Stability against breakup of charges (+1, −1, +2, −1, −1) of masses (5, 5, 1, 1, 1)

Five point charges move in continuous three-dimensional space, with H = Σ pᵢ²/2mᵢ + Σᵢ<ⱼ qᵢqⱼ/rᵢⱼ and ħ = 1. Particles 1 to 5 have charges +1, −1, +2, −1, −1 and masses 5, 5, 1, 1, 1. E is the bottom of the spectrum, at zero total momentum, with identical particles symmetric in space. Labels such as 12 name groups of particles. Is there a bound state, and by how much?

All bounds are rounded outwards (lower ones down, upper ones up), with T and the required −V rounded up. Percentages come from the printed numbers and, except the first trial function's, are rounded down.

By the HVZ theorem the continuum starts at the lowest breakup into two fragments. A trial energy proves binding only against lower bounds on those. A fragment with no attraction counts as 0, and a pair with attraction −g/r and ν = 1/mᵢ + 1/mⱼ has −g²/(2ν). Triples are bounded below by a verified local energy (Barta) or by their pairs, and quadruples by a splitting into triples. Upper bounds come from Gaussians or from their own breakups. Rounded outwards:
12: g = 1, ν = 0.4, energy −1.25
14, 15: g = 1, ν = 1.2, energy [−0.41667, −0.41666]
23: g = 2, ν = 1.2, energy [−1.66667, −1.66666]
34, 35: g = 2, ν = 2, energy −1
123: [−1.67116, −1.66666], not shown to be below its pair 23
124, 125: [−1.25171, −1.25000], not shown to be below its pair 12
134, 135: [−1.00228, −1.00000], not shown to be below its pair 34
145: [−0.43894, −0.43649], at least 4.7% below its pair 14
234, 235: [−2.08278, −2.07872], at least 24% below its pair 23
345: [−1.47751, −1.47098], at least 47% below its pair 34
1234, 1235: [−2.53322, −2.25053]
1245: [−1.25279, −1.25000]
1345: [−1.63912, −1.51504]
2345: [−2.20006, −2.10369]

The breakups, up to symmetry, are:
fragments | their charges | energy
345 + 12 | 0, 0 | [−2.72751, −2.72098]
234 + 15 | 0, 0 | [−2.49945, −2.49538]
1234 + 5 | +1, −1 | [−2.53322, −2.25053]
124 + 35 | −1, +1 | [−2.25171, −2.25000]
2345 + 1 | −1, +1 | [−2.20006, −2.10369]
145 + 23 | −1, +1 | [−2.10561, −2.10315]
123 + 45 | +2, −2 | [−1.67116, −1.66666]
1345 + 2 | +1, −1 | [−1.63912, −1.51504]
1245 + 3 | −2, +2 | [−1.25279, −1.25000]
134 + 25 | +2, −2 | [−1.00228, −1.00000]
245 + 13 | −3, +3 | 0
The lowest is 345 + 12.

A first trial function is exp(−Σ aᵢⱼrᵢⱼ²), with a₁₂ = 1.8, a₁₄ = a₁₅ = 0.0025, a₂₃ = 0.0053, a₃₄ = a₃₅ = 0.19 and the rest zero. Its kinetic energy is (3/2)Σaν ≈ (3/2)(1.8 × 0.4 + 2 × 0.0025 × 1.2 + 0.0053 × 1.2 + 2 × 0.19 × 2) ≈ 2.239. Each ⟨1/r⟩ is √(8/(πΩ)), where Ω is the pair's resistance in a network of conductances aᵢⱼ: Ω₁₂ = 0.5548, Ω₁₃ = 97.85, Ω₁₄ = Ω₁₅ = 100.5, Ω₂₃ = 97.83, Ω₂₄ = Ω₂₅ = 100.5, Ω₃₄ = Ω₃₅ = 5.211, Ω₄₅ = 10.39. The potential energy is −2.142 + 2 × 0.1613 − 2 × 0.1592 − 2 × 0.1613 + 2 × 0.1592 − 4 × 0.6991 + 0.4951 ≈ −4.443. The total, about −2.204, is 19% short of −2.72751.

Sums of such Gaussians, symmetrized and with every aᵢⱼ locally optimized as a random search adds terms, under a growing cap on their widths, give in ball arithmetic the upper bounds U. Margins are relative, and rounded down.
Gaussians | U | margin below −2.72751 | below −2.72098 (no proof) | seconds
1 | −2.358 | −13.6% | −13.4% | 0.09
4 | −2.659 | −2.52% | −2.28% | 0.4
12 | −2.712 | −0.569% | −0.331% | 1.3
35 | −2.72026 | −0.266% | −0.0265% | 2.7
100 | −2.73882 | 0.414% | 0.655% | 6.6
300 | −2.74454 | 0.624% | 0.865% | 30

U first passes −2.72751 with 100 Gaussians. The system is bound, by at least 0.0170. A separate splitting of H into triples gives E ≥ −3.5050, so the binding energy is at most 0.785.

In the last trial state (⟨1/r⟩ is rounded so as to raise the energy, and ⟨r⟩ is uncertified):
pairs | qᵢqⱼ | ⟨1/r⟩ | ⟨r⟩ | ⟨r⟩ of the pair alone
12 | −1 | 2.1055 | 0.795 | 0.600
13 | +2 | 0.57571 | 2.46 | –
14, 15 | −1 | 0.56244 | 2.65 | 1.80
23 | −2 | 0.81964 | 2.25 | 0.900
24, 25 | +1 | 0.53963 | 2.65 | –
34, 35 | −2 | 0.84327 | 1.81 | 1.50
45 | +1 | 0.52309 | 2.50 | –
Its potential energy is thus V ≤ −5.4889, and its kinetic energy is found to be T ≤ 2.4425/m₁ + 2.6932/m₂ + 0.89871/m₃ + 0.40938/m₄ + 0.40938/m₅. For other masses the same state, best dilated, gives E ≤ −V²/(4T). That proves binding if it's below each breakup whose fragments don't have opposite charges, since a 1/r tail binds any that do. For a fragment of three or more, lighter particles keep the lower bound, and ones f times as heavy at worst multiply it by f. For example:
change | T | E ≤ | those breakups ≥ | verdict
m₁ × 0.8 | 2.8668 | −2.6273 | −2.5887 (12 + 345) | bound
m₁ × 1.25 | 2.6470 | −2.8454 | −2.8664 (12 + 345) | undecided
m₂ × 0.8 | 2.8793 | −2.6159 | −2.5887 (12 + 345) | bound
m₂ × 1.25 | 2.6369 | −2.8563 | −3.0202 (14 + 235) | undecided
m₃ × 0.8 | 2.9693 | −2.5366 | −2.7276 (12 + 345) | undecided
m₃ × 1.25 | 2.5649 | −2.9365 | −3.0969 (12 + 345) | undecided
m₄ × 0.8 | 2.8470 | −2.6455 | −2.7276 (12 + 345) | undecided
m₄ × 1.25 | 2.6628 | −2.8286 | −3.0969 (12 + 345) | undecided
m₄ and m₅ × 0.8 | 2.9493 | −2.5538 | −2.7276 (12 + 345) | undecided
m₄ and m₅ × 1.25 | 2.5809 | −2.9183 | −3.1035 (14 + 235) | undecided
At the original masses it's enough that −V ≥ 5.4722 > √(4 × 2.7447 × 2.72751). The repulsions add up to at most 2.754 and can only raise thresholds, so they could all be 0.60% stronger.